One electron in LiHe₄¹⁰⁺, with neighbouring nuclei 0.5 bohr apart

Nuclei of charges 3, 2, 2, 2 and 2 are fixed with the last four 0.5 bohr from the first, along ±x and ±y. In atomic units and in the continuum, an electron has h = −∇²/2 − Σ Zₖ/rₖ. Bound its lowest level E.

Final and intermediate bounds are rounded outwards (lower ones down, upper ones up), with their coefficients and those of P rounded in the safe direction and distances between nuclei down. Gaps come from the printed bounds.

1. The united atom. With kinetic shares 3/11, 2/11, 2/11, 2/11, 2/11, h is an average of atoms of charge 11, so E ≥ −11²/2 = −60.5.

2. One function on each nucleus. With K = (κ² − ∇²)/2, each 1/rₖ is K/κ on e^(−κrₖ) and at most K/(2κ) on its K-orthogonal complement (Coulomb Sturmians). In K's inner product their normalized overlap is S = (1 + κd)e^(−κd) at distance d. So h's nth level is at least −κ²/2 if Σ Zₖ + λₙ ≤ 2κ, where λₙ is the nth largest eigenvalue of SₖₗZₗ.
At κ = 7.17, S is at most 0.1272 (d = 0.5), 0.0382 (d = 0.5√2) and 0.0063 (d = 1), and λ₁ is at most the largest row sum with the weights 1, 0.33, 0.33, 0.33, 0.33:
nucleus 1: 3 + 2.64·0.1272 ≤ 3.336
nuclei 2, 3, 4 and 5: 2 + (3·0.1272 + 1.32·0.0382 + 0.66·0.0063)/0.33 ≤ 3.322
As 11 + 3.336 ≤ 2·7.17, E ≥ −7.17²/2 ≥ −25.71.

3. Sharing between pairs of nuclei. Take a charge 3/4 from each end of 1–2, 1–3, 1–4, 1–5 and a charge 5/4 from each end of 2–3, 4–5, and share the kinetic energy in proportion to charge. That makes h an average of diatomics h′ with charges 11/2 and 11/2. Let R be a diatomic's length, and r₁ and r₂ the distances to its ends. Put ξ = (r₁ + r₂)/R, η = (r₂ − r₁)/R, x = η² and ψ = (ξ + c)^σ·e^(−pξ)P(x), with σ = 11R/(2p) − 1. Then h′ψ/ψ + 2p²/R² = (GP/P − f)/(2r₁r₂), where y = 1/(ξ + c),
f = σ[2pc + σ + 1 − 2(p(c² − 1) + cσ)y + (σ − 1)(c² − 1)y²] and GP = (1 − x)(p²P − 2P′ − 4xP″) + 4xP′.
By Barta's inequality, P > 0 and GP ≥ P·max f prove that h′ is at least −2p²/R². P comes from the power series, and a polynomial is nonnegative on [0, 1] if its coefficients' running sums are.
R = 0.5, p = 1.91: σ = 5.5/3.82 − 1 ≈ 0.43979, and c = 0.9 gives f ≤ 2.146 − 0.028y + 0.047y² ≤ 2.146 for 0 < y ≤ 1/1.9. P = 1 + 0.75x + 0.16x² has GP − 2.146P = 0.0021 + 0.058475x + 0.704261x² − 0.583696x³, with running sums 0.0021, 0.060575, 0.764836, 0.18114. So h′ ≥ −2·1.91²/0.5² ≥ −29.19.
R = 1, p = 3.28: σ = 11/6.56 − 1 ≈ 0.67683, and c = 0.9 gives f ≤ 5.131 + 0.020y + 0.042y² ≤ 5.154 for 0 < y ≤ 1/1.9. P = 1 + 2.8x + 1.8x² + 0.5x³ has GP − 5.154P = 0.0044 + 0.13392x + 0.9644x² + 4.43708x³ − 5.3792x⁴, with running sums 0.0044, 0.13832, 1.10272, 5.5398, 0.1606. So h′ ≥ −2·3.28²/1² ≥ −21.52.
Hence E ≥ −(6/11)·29.19 − (5/11)·21.52 = −14137/550 ≥ −25.71.

4. A trial state. Put (2 + s)e^(−s) at nucleus 1, with s = 5.2r. Its kinetic energy is (7/26)·5.2², and its potential is 5.2·v(s), with v = 1/s − (1/s + 33/26 + 7s/13 + s²/13)e^(−2s).
Charge 3 at the centre: v = 19/26.
Charge 8 at distance 0.5: s = 2.6 and v ≥ 0.36490.
So E ≤ (7/26)·5.2² − 5.2·(3·(19/26) + 8·0.36490) ≤ −19.29.

Result: −25.71 ≤ E ≤ −19.29. Relative to the trial state's total binding, 19.29, the gaps are 214% (united atom), 33.3% (Sturmians) and 33.3% (pairs of nuclei). A Gaussian basis gives −19.61 (uncertified), 6.1 above the lower bound and 0.32 below the upper. The nuclei repel by 24/0.5 + 16/(0.5√2) + 8 ≥ 78.62, so the total is at least 52.91, above the −9/2 of separated nuclei.

Second case. Nuclei of charges 3, 2, 2, 2 and 2 are fixed with the last four 0.8 bohr from the first, along ±x and ±y.

1. The united atom. As in the last case.

2. One function on each nucleus.
At κ = 7.01, S is at most 0.0243 (d = 0.8), 0.0033 (d = 0.8√2) and 0.0002 (d = 1.6), and λ₁ is at most the largest row sum with the weights 1, 0.073, 0.073, 0.073, 0.073:
nucleus 1: 3 + 0.584·0.0243 ≤ 3.015
nuclei 2, 3, 4 and 5: 2 + (3·0.0243 + 0.292·0.0033 + 0.146·0.0002)/0.073 ≤ 3.013
As 11 + 3.015 ≤ 2·7.01, E ≥ −7.01²/2 ≥ −24.58.

3. Sharing between pairs of nuclei. Take a charge 3/4 from each end of 1–2, 1–3, 1–4, 1–5 and a charge 5/4 from each end of 2–3, 4–5, and share the kinetic energy in proportion to charge. That makes h an average of diatomics h′ with charges 11/2 and 11/2.
R = 0.8, p = 2.73: σ = 8.8/5.46 − 1 ≈ 0.61172, and c = 0.9 gives f ≤ 3.992 − 0.038y + 0.046y² ≤ 3.992 for 0 < y ≤ 1/1.9. P = 1 + 1.73x + 0.74x² + 0.15x³ has GP − 3.992P = 0.0009 + 0.034457x − 0.032451x² + 1.303989x³ − 1.117935x⁴, with running sums 0.0009, 0.035357, 0.002906, 1.306895, 0.18896. So h′ ≥ −2·2.73²/0.8² ≥ −23.30.
R = 1.6, p = 4.89: σ = 17.6/9.78 − 1 ≈ 0.79959, and c = 0.9 gives f ≤ 8.477 + 0.335y + 0.031y² ≤ 8.662 for 0 < y ≤ 1/1.9. P = 1 + 7.625x + 11.51x² + 7.446x³ + 2.697x⁴ + 0.636x⁵ has GP − 8.662P = 0.0001 − 0.0000875x + 0.0188885x² + 0.0239736x³ + 0.0240231x⁴ + 15.1681299x⁵ − 15.2080956x⁶, with running sums 0.0001, 0.0000125, 0.018901, 0.0428746, 0.0668977, 15.2350276, 0.026932. So h′ ≥ −2·4.89²/1.6² ≥ −18.69.
Hence E ≥ −(6/11)·23.30 − (5/11)·18.69 = −933/44 ≥ −21.21.

4. A ball around each nucleus. For any vector field F, −∇² ≥ div F − F². Take F outward, of size Z(1 − x²) with x = r/a, in disjoint balls of radius a, and zero outside. In a ball that leaves the potential −W, with W ≤ Z²(1 − x²)²/2 + 2Zx/a + Σ Zₖ/(dₖ − ax), summed over the other nuclei at distances dₖ. That sum is convex, so it lies below its chord. The resulting quartic is convex for x ≥ 0.6, and below that x² − x⁴/2 ≥ 0.82x². Outside the balls the attraction is harmonic, so it peaks on a surface, where it's below W. Hence E ≥ −max W.
Nucleus 1, a = 0.4: the chord runs from 8/0.8 = 10 to 8/0.4 = 20, so
W ≤ 14.5 + 25x − 9x² + 9x⁴/2 ≤ max(14.5 + 0.6·25 − 0.36·7.38, 35) = 35.
Nuclei 2, 3, 4 and 5, a = 0.4: the chord runs from 3/0.8 + 4/1.131 + 2/1.6 ≤ 8.537 to 3/0.4 + 4/0.731 + 2/1.2 ≤ 14.64, so
W ≤ 10.537 + 16.11x − 4x² + 2x⁴ ≤ max(10.537 + 0.6·16.11 − 0.36·3.28, 24.647) ≤ 24.65.
So E ≥ −35.

5. A trial state. Put e^(−s) at nucleus 1, with s = 3.3r. Its kinetic energy is (1/2)·3.3², and its potential is 3.3·v(s), with v = 1/s − (1/s + 1)e^(−2s).
Charge 3 at the centre: v = 1.
Charge 8 at distance 0.8: s = 2.64 and v ≥ 0.37176.
So E ≤ (1/2)·3.3² − 3.3·(3 + 8·0.37176) ≤ −14.26.

Result: −21.21 ≤ E ≤ −14.26. Relative to the trial state's total binding, 14.26, the gaps are 324% (united atom), 72.4% (Sturmians), 48.7% (pairs of nuclei) and 145% (balls). The nuclei repel by 24/0.8 + 16/(0.8√2) + 8/1.6 ≥ 49.14, so the total is at least 27.93, above the −9/2 of separated nuclei.

Third case. Nuclei of charges 3, 2, 2, 2 and 2 are fixed with the last four 1.2 bohr from the first, along ±x and ±y.

1. The united atom. As in the last case.

2. One function on each nucleus.
At κ = 7.01, S is at most 0.0021 (d = 1.2), 0.0001 (d = 1.2√2) and 0.0001 (d = 2.4), and λ₁ is at most the largest row sum with the weights 1, 0.01, 0.01, 0.01, 0.01:
nucleus 1: 3 + 0.08·0.0021 ≤ 3.001
nuclei 2, 3, 4 and 5: 2 + (3·0.0021 + 0.04·0.0001 + 0.02·0.0001)/0.01 ≤ 2.631
As 11 + 3.001 ≤ 2·7.01, E ≥ −7.01²/2 ≥ −24.58.

3. A ball around each nucleus.
Nucleus 1, a = 0.6: the chord runs from 8/1.2 ≤ 6.667 to 8/0.6 ≤ 13.34, so
W ≤ 11.167 + 16.68x − 9x² + 9x⁴/2 ≤ max(11.167 + 0.6·16.68 − 0.36·7.38, 23.347) ≤ 23.35.
Nuclei 2, 3, 4 and 5, a = 0.6: the chord runs from 3/1.2 + 4/1.697 + 2/2.4 ≤ 5.691 to 3/0.6 + 4/1.097 + 2/1.8 ≤ 9.758, so
W ≤ 7.691 + 10.74x − 4x² + 2x⁴ ≤ max(7.691 + 0.6·10.74 − 0.36·3.28, 16.431) ≤ 16.44.
So E ≥ −23.35.

4. A trial state. Put e^(−s) at nucleus 1, with s = 3r. Its kinetic energy is (1/2)·3², and its potential is 3·v(s), with v = 1/s − (1/s + 1)e^(−2s).
Charge 3 at the centre: v = 1.
Charge 8 at distance 1.2: s = 3.6 and v ≥ 0.27682.
So E ≤ (1/2)·3² − 3·(3 + 8·0.27682) ≤ −11.14.

Result: −23.35 ≤ E ≤ −11.14. Relative to the trial state's total binding, 11.14, the gaps are 443% (united atom), 121% (Sturmians) and 110% (balls). The nuclei repel by 24/1.2 + 16/(1.2√2) + 8/2.4 ≥ 32.76, so the total is at least 9.41, above the −9/2 of separated nuclei.